Spectral gap of a quantum graph with twelve vertices and 18 wires

The wires are AB, AC, AK, BE, BI, CD, CF, CI, DE, EG, FI, GK, HJ, HK, JK of length 1; DG, FH, JL of length 2. The Hamiltonian is −d²/dx², with ψ continuous and outgoing slopes that add up to zero at each vertex, so λ₁ = 0. Bound the gap λ₂. Then enclose the next levels.

Bounds are rounded outwards (lower ones down, upper ones up). Percentages and ratios come from the printed bounds.

Cutting JL disconnects the graph, so rearrangement compares it only with an interval of the same length 21 (Nicaise): λ₂ ≥ π²/441 ≥ 0.0223.

From above, take ψ linear on each wire, with A = −1, B = −2, C = −2, D = −2, E = −2, F = −1, G = −1, H = 2, I = −2, J = 4, K = 1, L = 8.

wire | ℓ | ∫ψ′² | ∫ψ | ∫ψ²
AB | 1 | 1 | −3/2 | 7/3
AC | 1 | 1 | −3/2 | 7/3
AK | 1 | 4 | 0 | 1/3
BE | 1 | 0 | −2 | 4
BI | 1 | 0 | −2 | 4
CD | 1 | 0 | −2 | 4
CF | 1 | 1 | −3/2 | 7/3
CI | 1 | 0 | −2 | 4
DE | 1 | 0 | −2 | 4
DG | 2 | 1/2 | −3 | 14/3
EG | 1 | 1 | −3/2 | 7/3
FH | 2 | 9/2 | 1 | 2
FI | 1 | 1 | −3/2 | 7/3
GK | 1 | 4 | 0 | 1/3
HJ | 1 | 4 | 3 | 28/3
HK | 1 | 1 | 3/2 | 7/3
JK | 1 | 9 | 5/2 | 7
JL | 2 | 8 | 12 | 224/3
all | 21 | 40 | −1/2 | 397/3

With its mean removed, λ₂ ≤ 40/(397/3 − (−1/2)²/21) = 224/741 ≤ 0.3023.

On all such functions, ∫ψ′² − 0.27∫ψ² has the diagonal (2.73, 2.73, 3.64, 2.14, 2.73, 2.14, 2.14, 2.14, 2.73, 2.14, 3.64, 0.32) and the off-diagonals −1.045 for ℓ = 1 and −0.59 for ℓ = 2. Of its pivots 2.73, 2.33, 3.17, 1.80, 1.57, 1.68, 0.610, 1.91, −3.00, 1.64, 3.51, 0.054, one is negative, so these functions' gap exceeds 0.27. The rest of a general ψ vanishes at the vertices, adds its energy without a cross term, and costs at least π²/4. By Cauchy–Schwarz, 1/λ₂ ≤ 1/0.27 + 4/π², so λ₂ ≥ 0.2433. Dividing the wires into equal elements, the same two arguments give:

length | nodes | lower | upper | width/upper | time
1 | 15 | 0.2759 | 0.2839 | 2.8% | 1 ms
1/2 | 36 | 0.2770 | 0.2791 | 0.75% | 2 ms
1/4 | 78 | 0.27730 | 0.27780 | 0.18% | 4 ms
1/8 | 162 | 0.27737 | 0.27750 | 0.047% | 20 ms

On a wire of length ℓ, a solution of energy k² is fixed by its end values, which allows an exact count. The number of levels below k² is Σ⌊kℓ/π⌋ plus the number of negative Gaussian pivots of the vertex matrix with diagonal Σ cot kℓ and off-diagonals −1/sin kℓ.

Here every kℓ is below π, so only the pivots count.

k | pivots, A to L | count
0.52668 | 5.16, 4.39, 5.98, 3.35, 2.91, 3.12, 0.920, 3.51, −8.35, 3.02, 6.08, 2.0×10⁻⁵ | 1
0.52669 | 5.16, 4.39, 5.98, 3.35, 2.91, 3.12, 0.919, 3.51, −8.35, 3.02, 6.08, −2.9×10⁻⁵ | 2

The count alone gives 0.277391 ≤ λ₂ ≤ 0.277403, and its lower bound is 12 times the first one.

The same count encloses the next levels, here beside Friedlander's lower bound (nπ/42)² and the levels ((n − 1)π/21)² of an interval, which are no bound in general.

n | Friedlander | interval | lower | upper
3 | 0.0503 | 0.0895 | 0.6144 | 0.6145
4 | 0.0895 | 0.201 | 0.8448 | 0.8450
5 | 0.139 | 0.358 | 1.229 | 1.230
6 | 0.201 | 0.560 | 1.817 | 1.818
7 | 0.274 | 0.806 | 2.191 | 2.192
8 | 0.358 | 1.10 | 2.467 | 2.468
9 | 0.453 | 1.43 | 2.893 | 2.894
10 | 0.559 | 1.81 | 3.573 | 3.575
11 | 0.676 | 2.24 | 3.989 | 3.990
12 | 0.805 | 2.71 | 5.256 | 5.257